Order of two Bloch levels at X in a rectangular lattice with plane group pm

A particle in the infinite continuum has H = −∇² + V, with

V = −0.4 C₁ + 0.3 C₂ + 0.5 C₃
C₁ = cos y
C₂ = sin y
C₃ = cos x sin y

The coordinates are the phases bᵢ·r of the cell's reciprocal basis, so ∇² = ∂x² + 2∂y², with energies in units of ħ²b₁²/2m. Reciprocal vectors G = (h, j) have integer entries, and |G|² = h² + 2j².

At Bloch vector k = (1/2, 0), sector A is odd under (x, y) → (−x, y). Sector B is even under (−x, y). Bound their lowest levels, E_A and E_B, and Δ = E_B − E_A.

Bounds are rounded outwards (lower ones down, upper ones up). Percentages and bounds on Δ come from the printed numbers.

Term by term V ≥ −(0.4×1 + 0.3×1 + 0.5×1) = −1.2, and subdividing the cell proves V ≥ v = −0.895.

Sector A has symmetrized waves of kinetic energy 0.25, 2.25, 2.25, …, of which seven are needed.

function | kinetic energy t | mean square
f₁ = sin(x/2) | 0.25 | 1/2
f₂ = sin(x/2) sin y | 2.25 | 1/4
f₃ = sin(x/2) cos y | 2.25 | 1/4
f₄ = sin(3x/2) sin y | 4.25 | 1/4
f₅ = sin(x/2) sin 2y | 8.25 | 1/4
f₆ = sin(x/2) cos 2y | 8.25 | 1/4
f₇ = sin(3x/2) sin 2y | 10.25 | 1/4

C₁f₁ = f₃
C₂f₁ = f₂
C₃f₁ = −(1/2) f₂ + (1/2) f₄
Vf₁ = 0.05 f₂ − 0.4 f₃ + 0.25 f₄
C₁f₃ = (1/2) f₁ + (1/2) f₆
C₂f₃ = (1/2) f₅
C₃f₃ = −(1/4) f₅ + (1/4) f₇
Vf₃ = −0.2 f₁ + 0.025 f₅ − 0.2 f₆ + 0.125 f₇

So f₁ has energy θ = 0.25, and squared couplings (after normalization) w₂ = 0.05²/2 = 0.00125, w₃ = 0.4²/2 = 0.08 and w₄ = 0.25²/2 = 0.03125. Orthogonal to f₁ and f₃, H ≥ t + v ≥ 2.25 − 0.895 = 1.355. So E = 0.1998 is a lower bound if the Schur complement of H − E on f₁ and f₃ is nonnegative. Each other function lowers that by at most the product of its couplings over t + v − E, which leaves 1/2 × [[a, b], [b, c]], with
a = 0.0502 − 0.00125/1.1552 − 0.03125/3.1552 ≥ 0.03921
c = 1.0251 − 0.0203125/7.1552 − 0.0078125/9.1552 ≥ 1.0214
b = −0.2
As a > 0 and ac ≥ b², E_A ≥ 0.1998. From above, f₁ + u f₃ has energy (0.25 − 0.4 u + 1.125 u²)/(1 + 0.5 u²), and u = 0.2 gives E_A ≤ 0.2108.

Sector B starts at t = 0.25, 2.25, 2.25, …, of which eight are needed.

function | t | mean square
g₁ = cos(x/2) | 0.25 | 1/2
g₂ = cos(3x/2) | 2.25 | 1/2
g₃ = cos(x/2) cos y | 2.25 | 1/4
g₄ = cos(x/2) sin y | 2.25 | 1/4
g₅ = cos(3x/2) sin y | 4.25 | 1/4
g₆ = cos(x/2) cos 2y | 8.25 | 1/4
g₇ = cos(x/2) sin 2y | 8.25 | 1/4
g₈ = cos(3x/2) cos 2y | 10.25 | 1/4

C₁g₁ = g₃
C₂g₁ = g₄
C₃g₁ = (1/2) g₄ + (1/2) g₅
Vg₁ = −0.4 g₃ + 0.55 g₄ + 0.25 g₅
C₁g₄ = (1/2) g₇
C₂g₄ = (1/2) g₁ − (1/2) g₆
C₃g₄ = (1/4) g₁ + (1/4) g₂ − (1/4) g₆ − (1/4) g₈
Vg₄ = 0.275 g₁ + 0.125 g₂ − 0.275 g₆ − 0.2 g₇ − 0.125 g₈

Here θ = 0.25, and w₃ = 0.4²/2 = 0.08, w₄ = 0.55²/2 = 0.15125 and w₅ = 0.25²/2 = 0.03125. Keeping g₁ and g₄, with E = 0.104 below 2.25 − 0.895:
a = 0.146 − 0.08/1.251 − 0.03125/3.251 ≥ 0.0724
c = 1.073 − 0.015625/1.251 − 0.0578125/7.251 − 0.0078125/9.251 ≥ 1.0516
b = 0.275
As a > 0 and ac ≥ b², E_B ≥ 0.104. From above, g₁ + u g₄ has energy (0.25 + 0.55 u + 1.125 u²)/(1 + 0.5 u²), and u = −0.27 gives E_B ≤ 0.178.

So far −0.1068 ≤ Δ ≤ −0.0218, which already puts B lower. Now let P project on a sector's n functions of least kinetic energy, listed above or not. Ritz's upper bound ignores the rest. Schur's lower bound keeps the couplings to them, but lowers V to −0.895 among them. Aronszajn's lowers W = V + 0.895 ≥ 0 to WP(PWP)⁻¹PW, and also bounds the second level, which Temple's inequality needs.

sector | n | Ritz (upper) | Schur | Aronszajn | Temple | (upper − best lower)/splitting | time
A | 1 | 0.250 | 0.171 | 0.177 | 0.148 | 103% | 3 ms
A | 4 | 0.2102 | 0.2002 | 0.2004 | 0.1925 | 14% | 3 ms
A | 11 | 0.202447 | 0.202362 | 0.202364 | 0.202023 | 0.12% | 3 ms
A | 25 | 0.20237036 | 0.20237034 | 0.20237034 | 0.20237025 | 2.8×10⁻⁵% | 4 ms
B | 1 | 0.25 | 0.06 | 0.09 | 0.01 | 226% | 3 ms
B | 4 | 0.140 | 0.129 | 0.129 | 0.120 | 16% | 3 ms
B | 11 | 0.13162 | 0.13145 | 0.13145 | 0.13083 | 0.24% | 3 ms
B | 25 | 0.13146720 | 0.13146718 | 0.13146718 | 0.13146702 | 2.8×10⁻⁵% | 4 ms

Hence −0.07090318 ≤ Δ ≤ −0.07090314, and B is lower. Among all the levels at this k (uncertified), E_A is band 2 and E_B is band 1.

First-order perturbation theory gives Δ = 0, missing the splitting. Second order gives 0.25 − 0.08125/2 − 0.03125/4 ≈ 0.20156 for A, which is provably too low, by about 1.1% of |Δ|. For B it gives 0.25 − 0.23125/2 − 0.03125/4 ≈ 0.12656, which is provably too low, by about 6.9% of |Δ|.

Against E_B ≈ 0.1314672, at n = 11 the Ritz value, 0.1316158, is 0.0001486 too high and the Schur bound, 0.1314531, is 0.0000141 too low. The omitted part of the state has mean kinetic energy 10.3 and mean potential −0.02 (uncertified), where the bound assumes −0.895. Giving every omitted function the least of their kinetic energies, 10.25, makes the Schur bound 0.1314514, which multiplies its error by 1.1. Using the floor −1.2 instead makes the Schur bound 0.1314475, which multiplies its error by 1.4.